Extended Bose–Hubbard model on the breathing kagome lattice at fixed chemical potential: moment bootstrap

Each site of the infinite breathing kagome lattice (up and down triangles share corners) holds any number of bosons, n = b†b. A site has 2 up bonds and 2 down bonds.
H = −Σ_up (b_i†b_j + h.c.) − ½ Σ_down (b_i†b_j + h.c.) + ½ Σ_up n_i n_j + ¼ Σ_down n_i n_j + (5/2) Σ n_i(n_i − 1) − (7/2) Σ n_i.
Bound e, the lowest energy per site over all particle numbers.

Bounds and proved ranges are rounded outwards (lower ends down, upper ends up). Gaps come from the rounded bounds.

For a first lower bound, dropping (b_i − b_j)†(b_i − b_j) ≥ 0 and n_i n_j ≥ 0 from every bond leaves (5/2)n(n − 1) − (13/2)n on each site. For n = 0, 1, 2, … this convex function starts 0, −13/2, −8, −9/2, 4, so e ≥ −8.

Trial states give the upper bounds −4.258 from a mean-field product with ⟨n⟩ = 1.22 and |⟨b⟩| = 1.01; −4.397 from a product of clusters of 3 sites.

The bootstrap works with the moments of a large periodic lattice's ground state, which stays a ground state when averaged over the space group, complex conjugation and the global phase. Let 1 be a neighbour of site 0 across an up bond and 2 be a neighbour across a down bond, and average over the choices. Then
e = −(7/2)⟨n⟩ + (5/2)⟨b†²b²⟩ − 2⟨b₀†b₁⟩ − ⟨b₀†b₂⟩ + ½⟨n₀n₁⟩ + ¼⟨n₀n₂⟩.
Minimizing this under constraints that the ground state obeys gives a lower bound. For any operators O, the matrix ⟨O†O′⟩ is positive (positivity), and ⟨[H, O]⟩ = 0 (stationarity). As no O can lower the energy, the matrix G(O, O′) = ½⟨O†[H, O′] + O′†[H, O]⟩ is positive too (stability). For example,
G(b, b) = (7/2)⟨n⟩ − 5⟨b†²b²⟩ + 2⟨b₀†b₁⟩ + ⟨b₀†b₂⟩ − ⟨n₀n₁⟩ − ½⟨n₀n₂⟩
G(b†, b†) = −7/2 + 8⟨n⟩ + 5⟨b†²b²⟩ − 2⟨b₀†b₁⟩ − ⟨b₀†b₂⟩ + ⟨n₀n₁⟩ + ½⟨n₀n₂⟩
G(n, n) = 2⟨b₀†b₁⟩ + ⟨b₀†b₂⟩
G(b², b²) = 2⟨b†²b²⟩ − 10⟨b†³b³⟩ + 4⟨b₀†²b₀b₁⟩ + 2⟨b₀†²b₀b₂⟩ − 2⟨b₀†²b₁†b₀²b₁⟩ − ⟨b₀†²b₂†b₀²b₂⟩
G(b†b², b†b²) = −(3/2)⟨b†²b²⟩ − (23/2)⟨b†³b³⟩ − 5⟨b†⁴b⁴⟩ + 4⟨b₀†²b₀b₁⟩ + 2⟨b₀†²b₀b₂⟩ − ⟨b₀†²b₁†b₀²b₁⟩ − ½⟨b₀†²b₂†b₀²b₂⟩ + 2⟨b₀†³b₀²b₁⟩ + ⟨b₀†³b₀²b₂⟩ − ⟨b₀†³b₁†b₀³b₁⟩ − ½⟨b₀†³b₂†b₀³b₂⟩
G(b†², b†²) = −4 + 58⟨n⟩ + 58⟨b†²b²⟩ + 10⟨b†³b³⟩ − 8⟨b₀†b₁⟩ − 4⟨b₀†b₂⟩ + 8⟨n₀n₁⟩ + 4⟨n₀n₂⟩ − 4⟨b₀†²b₀b₁⟩ − 2⟨b₀†²b₀b₂⟩ + 2⟨b₀†²b₁†b₀²b₁⟩ + ⟨b₀†²b₂†b₀²b₂⟩
G(b, b†b²) = −(3/2)⟨b†²b²⟩ − 5⟨b†³b³⟩ + 2⟨b₀†²b₀b₁⟩ + ⟨b₀†²b₀b₂⟩ − ⟨b₀†²b₁†b₀²b₁⟩ − ½⟨b₀†²b₂†b₀²b₂⟩

The first rung is positivity for the operators 1, b₀², b₀³, and b, b† and n on site 0 and its 4 neighbours. Later rungs add stationarity and stability, which grow with the moments in use, and these groups of operators with their adjoints (not counting any that the first rung has):
hops (8 operators): b_i†b_j, n_j on bonds at site 0
far (44 operators): b within three steps
two-step (28 operators): b_i†b_k for two-step paths that contain site 0, other than the hops
cubics (42 operators): b_i, n_i b_i, n_i b_j, b_i†b_j² on the hops' bonds
pairs (17 operators): b_i², b_i b_j there
quartics (25 operators): b_i†²b_i², b_i†²b_i b_j, n_i n_j there
integers: ⟨O†(n₀ − m)(n₀ − m − 1)O′⟩ is positive, for m = 0…3 and O of degree 2 or less
Each dual certificate is checked in interval arithmetic. Its residual is controlled by a priori bounds ⟨b†ᵏbᵏ⟩ ≤ 2.3, 3.0, 3.0, 3.2, … for k = 1, 2, …, which follow from G(bᵏ, bᵏ) ≥ 0.

Each row keeps the earlier constraints. Where there was a choice, the first column shows the gap that each candidate would leave, and the best was taken. Gaps to −4.397 are relative to the size of the best trial state's hopping energy, which is 3.15.
gap if added | added | moments | largest matrix | e ≥ | gap | seconds (other candidates excluded)
– | first rung | 11 | 6 | −6.231 | 58% | 0.03
– | stationarity and stability | 42 | 6 | −6.231 | 58% | 0.03
hops 13%, far 58%, two-step 21%, cubics 16%, pairs 58%, quartics 45%, integers 44% | hops | 158 | 14 | −4.805 | 13% | 0.09
far 13%, two-step 10%, cubics 9.0%, pairs 9.8%, quartics 7.9%, integers 13% | quartics | 349 | 39 | −4.646 | 7.9% | 0.3
far 7.9%, two-step 5.8%, cubics 7.2%, pairs 7.9%, integers 7.7% | two-step | 618 | 67 | −4.581 | 5.8% | 0.8
far 5.8%, cubics 5.1%, pairs 5.7%, integers 5.8%* | cubics | 1168 | 67 | −4.559 | 5.1% | 3
far 4.1%, pairs 5.1%, integers 5.1% | far | 2629 | 67 | −4.526 | 4.1% | 24
pairs 4.1%, integers 4.1% | integers | 2645 | 67 | −4.526 | 4.1% | 25
– | pairs | 2649 | 67 | −4.525 | 4.1% | 25
The last rung has 199 stationarity equations. Its gap is 7.1% without stability, 5.6% without cubics, 5.5% without hops, 5.2% without two-step, 5.1% without quartics, 5.1% without far and still 4.1% without any one of stationarity, integers or pairs. An asterisk means that the solver stalled short of the optimum, and the entry is the best that was certified with those constraints or some of them.

Some optimal moments of the first and last rungs follow. They are uncertified, and quantities at an optimum use their unrounded values. Extremizing a moment on the last rung, with the energy held below the best trial state's, proves a range for it. A dash marks a first-rung moment that isn't in e, or a range that wasn't calculated.
moment | first rung | last rung | proved range
⟨n⟩ | 1.38 | 1.24 | 1.13 to 1.34
⟨b†²b²⟩ | 0.53 | 0.78 | 0.57 to 0.97
⟨b₀†b₁⟩ | 1.38 | 1.09 | 0.93 to 1.19
⟨b₀†b₂⟩ | 1.385 | 1.014 | –
⟨n₀n₁⟩ | 1.917 | 1.423 | –
⟨b†³b³⟩ | – | 0.218 | –
At the last optimum, G(b, b†b²)² ≤ G(b, b) G(b†b², b†b²) reads 0.594² ≤ 1.49 × 1.47. The density is strictly between 1 and 2, which excludes a Mott insulator of integer filling. In all, −4.525 ≤ e ≤ −4.397. Fitted to the last rung's moments, the operator A ≈ b₀ + 0.77n₀b₀ − 0.54 Σ_up b_j − 0.25 Σ_down b_j + 0.034n₀ Σ_up b_j + 0.025n₀ Σ_down b_j − 0.15 Σ_up n_j b_j + 0.014 Σ_down n_j b_j has ⟨A†A⟩ = 0.0024 before rounding, against 1.2 for its first term alone, so its square is a nearly tight constraint.

With stationarity, stability, hops, quartics and two-step added, at other chemical potentials (leaving out −9/4, where the solver stalled):
coefficient of Σ n | e ≥ | trial state's e | ⟨n⟩
−1 | −1.98 | −1.81 | 0.61 to 0.97
−19/4 | −6.27 | −6.06 | 1.22 to 1.58
−6 | −8.20 | −7.98 | 1.43 to 1.77